Weighted clusters for the spin-1/2 XXZ model on the ruby lattice, J = (−1, 0.8), Δ = 0.5

Spins 1/2 sit on the infinite ruby lattice (3.4.6.4). Its 2D cell has six sites (A1 to A6), and A4(0,1) is A4 shifted by (0,1) cells. Each cell's twelve bonds form two symmetry classes:
class 1, J₁ = −1: A1–A3, A1–A6, A2–A4, A2–A5, A3–A6, A4–A5 (making triangles)
class 2, J₂ = 0.8: A1–A2, A1–A4(0,1), A2–A3(−1,0), A3–A5(0,1), A4–A6(−1,0), A5–A6 (making hexagons)
H = Σ J (SˣᵢSˣⱼ + SʸᵢSʸⱼ + Δ SᶻᵢSᶻⱼ) counts each bond once, with Δ = 0.5 and ħ = 1. Bound the ground-state energy per site, e.

Bounds are rounded outwards (lower ones down, upper ones up). Unless stated otherwise, gaps and percentages come from the printed numbers.

Let t₁, t₂ be the means of ⟨SˣSˣ + SʸSʸ⟩ over each class and z₁, z₂ those of ⟨SᶻSᶻ⟩ over each class. Then e = −t₁ + 0.8 t₂ − 0.5 z₁ + 0.4 z₂. One bond splits by its total Sᶻ, with levels −0.375, 0.625, −0.125 in class 1; −0.5, 0.3, 0.1 in class 2. Term by term, e ≥ −0.375 − 0.5 = −0.8750.

Any state bounds e from above. These repeat a unit along the given cell vectors, perhaps with commuting or disjoint gates on top, so that interval arithmetic can evaluate them on the infinite lattice.
optimized unit | repeated by | e ≤
six unentangled spins | (1,0) (0,1) | −0.45 + 10⁻⁶
six spins with 12 commuting gates exp(−iθSᶻSᶻ), one a bond, in local axes | (1,0) (0,1) | −0.4883
one 12-site cluster | (1,0) (1,−2) | −0.4834
one 16-site and one 2-site cluster joined by three 4-site gates | (1,1) (1,−2) | −0.4929

For Anderson's cluster bound, spread one cell's total couplings, −6 for t₁, 4.8 for t₂, −3 for z₁ and 2.4 for z₂, over the matching terms in a cluster, to make an operator W. Averaged over its symmetry copies, ⟨W⟩ = 6e in the ground state, so e ≥ λ/6 for its lowest eigenvalue λ. The weights can be tuned, and other terms added with weights that cancel over equivalent places, since neither changes that average. These are six of 50 clusters tried with tuned weights, each the best trade-off of bound and simplicity in its size range, except V, picked as a weaker contrast:
I, A1 with its four neighbours: A1, A3, A6, A2, A4(0,1)
II, a class-2 bond with its six neighbours: A1, A2, A5, A6, A3, A4, A3(−1,0), A4(0,1)
III, a class-1 triangle with its six neighbours: A1, A3, A6, A2, A5, A2(1,0), A4(1,0), A4(0,1), A5(0,1)
IV, A1 with its four neighbours and seven further sites: A1, A3, A6, A2(1,0), A4(1,0), A5(1,0), A2, A4(0,1), A5, A5(0,1), A1(1,0), A1(1,−1)
V, a class-1 triangle with its six neighbours and three further sites: A1, A3, A6, A2, A5, A2(1,0), A4(1,0), A4(0,1), A5(0,1), A4, A2(0,1), A5(1,0)
VI, a square with its six neighbours and four further sites: A1, A2, A5, A6, A3, A4, A3(−1,0), A3(0,−1), A4(1,0), A4(0,1), A1(0,−1), A2(1,0), A5(0,1), A6(−1,0)

The table has certified lower bounds on e, with the number of free weights in brackets. The gap is from a row's best bound to the best trial state's energy, relative to that energy's magnitude, 0.4929.
cluster | sites | bonds by class | equal weights | tuned weights | added pair terms | added four-site terms | gap | seconds
I | 5 | 3+2 | −0.5704 | −0.5524 (2) | none free | none free | 12% | 0.1
II | 8 | 6+4 | −0.5581 | −0.5319 (8) | −0.5284 (14) | −0.5280 (70) | 7.1% | 0.9
III | 9 | 6+6 | −0.5355 | −0.5214 (2) | none free | −0.5213 (3) | 5.8% | 0.5
IV | 12 | 8+8 | −0.5332 | −0.5161 (14) | −0.5140 (44) | not run | 4.3% | 7
V | 12 | 12+6 | −0.5409 | −0.5190 (4) | −0.5155 (6) | not run | 4.6% | 2
VI | 14 | 10+10 | −0.5297 | −0.5122 (8) | −0.5104 (24) | not run | 3.6% | 13
On VI, tuned weights close 48% of the gap from −0.5297 and added pair terms 4.9%.

Number the sites of VI from 1 to 14. Each row's terms share its weight evenly.
for | terms | equal weight | mean in a ground state of that W | tuned weight
t₁ | 1–4, 2–3 | −1.2 | 0.246 | −1.9
t₁ | 1–5, 2–6, 3–6, 4–5 | −2.4 | 0.245 | −4.5
t₁ | 7–14, 8–11, 9–12, 10–13 | −2.4 | 0.315 | 0.4
t₂ | 1–2, 3–4 | 0.96 | −0.260 | 2.9
t₂ | 1–10, 2–7, 3–8, 4–9 | 1.92 | −0.328 | 0.9
t₂ | 5–12, 5–13, 6–11, 6–14 | 1.92 | −0.315 | 1
z₁ | 1–4, 2–3 | −0.6 | −0.023 | −0.7
z₁ | 1–5, 2–6, 3–6, 4–5 | −1.2 | −0.023 | −2.8
z₁ | 7–14, 8–11, 9–12, 10–13 | −1.2 | −0.080 | 0.5
z₂ | 1–2, 3–4 | 0.48 | −0.052 | −0.6
z₂ | 1–10, 2–7, 3–8, 4–9 | 0.96 | −0.089 | 2.1
z₂ | 5–12, 5–13, 6–11, 6–14 | 0.96 | −0.082 | 0.9
Equal weights let t₁ be 0.245 on 1–5 but 0.315 on the equivalent 7–14. Tuning gives these two terms the weights −1.1 and 0.10, and both means become 0.264 in a mixture of the tuned W's lowest states. For total Sᶻ = 0, 1, 2, 3, 4, W's lowest levels are −3.0729, −3.0557, −2.9962, −2.8773, −2.6310, and no other sector goes below the least of them. With these rounded weights, interval Cholesky factorization proves W ≥ −3.0729, so e ≥ −0.5122.

That optimum still tells apart operators that the lattice makes equivalent. Added terms equalize the sets (a), (b) and (c) in turn, each the best of up to four tried, using five of the 16 further free weights.
set | added terms | mean just before its turn | weight
(a) | SˣSˣ + SʸSʸ on 1–8, 2–9, 3–10, 4–7 | 0.230 | 0.06
(a) | SˣSˣ + SʸSʸ on 1–14, 2–13, 3–12, 4–11 | 0.228 | −0.28
(a) | SˣSˣ + SʸSʸ on 7–11, 8–14, 9–13, 10–12 | 0.270 | 0.22
(b) | SˣSˣ + SʸSʸ on 1–11, 2–12, 3–13, 4–14 | 0.229 | −0.21
(b) | SˣSˣ + SʸSʸ on 7–8, 9–10 | 0.270 | 0.21
(c) | SˣSˣ + SʸSʸ on 1–3, 2–4 | −0.242 | 0.5
(c) | SˣSˣ + SʸSʸ on 1–13, 2–14, 3–11, 4–12 | −0.241 | 0.14
(c) | SˣSˣ + SʸSʸ on 5–9, 5–10, 6–7, 6–8 | −0.249 | −0.64
The twelve earlier weights are now −1.99, −4.48, 0.47, 1.32, 2.95, 0.53, −0.63, −2.84, 0.47, 1.85, −0.34, 0.89. With this rounding, W ≥ −3.0655, so e ≥ −0.5110, a gain of 0.0012. With unrounded weights, the three steps bring 32%, 35% and 33% of the gain. The table's −0.5104 comes from a separate certificate, with all 24 free weights tuned to seven decimals.

The best lower bound is the table's entry for VI with added pair terms, whose certificate isn't printed. So −0.5104 ≤ e ≤ −0.4929, which is 0.0429 to 0.0604 below the unentangled state's −0.45. Quantum Monte Carlo on 864 sites at temperature 1/40 gives an uncertified −0.4974 ± 0.0002, 74% of the way from the lower bound to the upper.
uncertified mean | optimum of cluster VI | best trial state | difference × coefficient in e
t₁ | 0.2616 | 0.2570 | 0.0046
t₂ | −0.2984 | −0.2842 | 0.0114
z₁ | −0.0293 | −0.0254 | −0.0020
z₂ | −0.0619 | −0.0532 | 0.0035
The last column adds up to 0.0175, which is cluster VI's gap.

Retuning cluster IV, without added terms, at other values of Δ gives these bounds, beside its uncertified means:
Δ | e ≥ | t₁ | t₂ | z₁ | z₂
−0.1 | −0.5203 | 0.31 | −0.26 | −0.06 | −0.04
0.1 | −0.5156 | 0.30 | −0.28 | −0.05 | −0.05
0.3 | −0.5139 | 0.28 | −0.29 | −0.04 | −0.06
0.7 | −0.5232 | 0.24 | −0.31 | −0.01 | −0.08
0.9 | −0.5372 | 0.21 | −0.31 | 0.02 | −0.10
1.3 | −0.6412 | 0.03 | −0.15 | 0.20 | −0.22
Used as a trial state at another Δ, the original ground state has energy e + (−z₁ + 0.8 z₂)(Δ − 0.5), which can't be below that row's bound. Since e ≤ −0.4929, Δ = 0.9 gives −z₁ + 0.8 z₂ ≥ (−0.5372 + 0.4929)/0.4 ≥ −0.111 and Δ = −0.1 gives −z₁ + 0.8 z₂ ≤ (−0.5203 + 0.4929)/(−0.6) ≤ 0.046.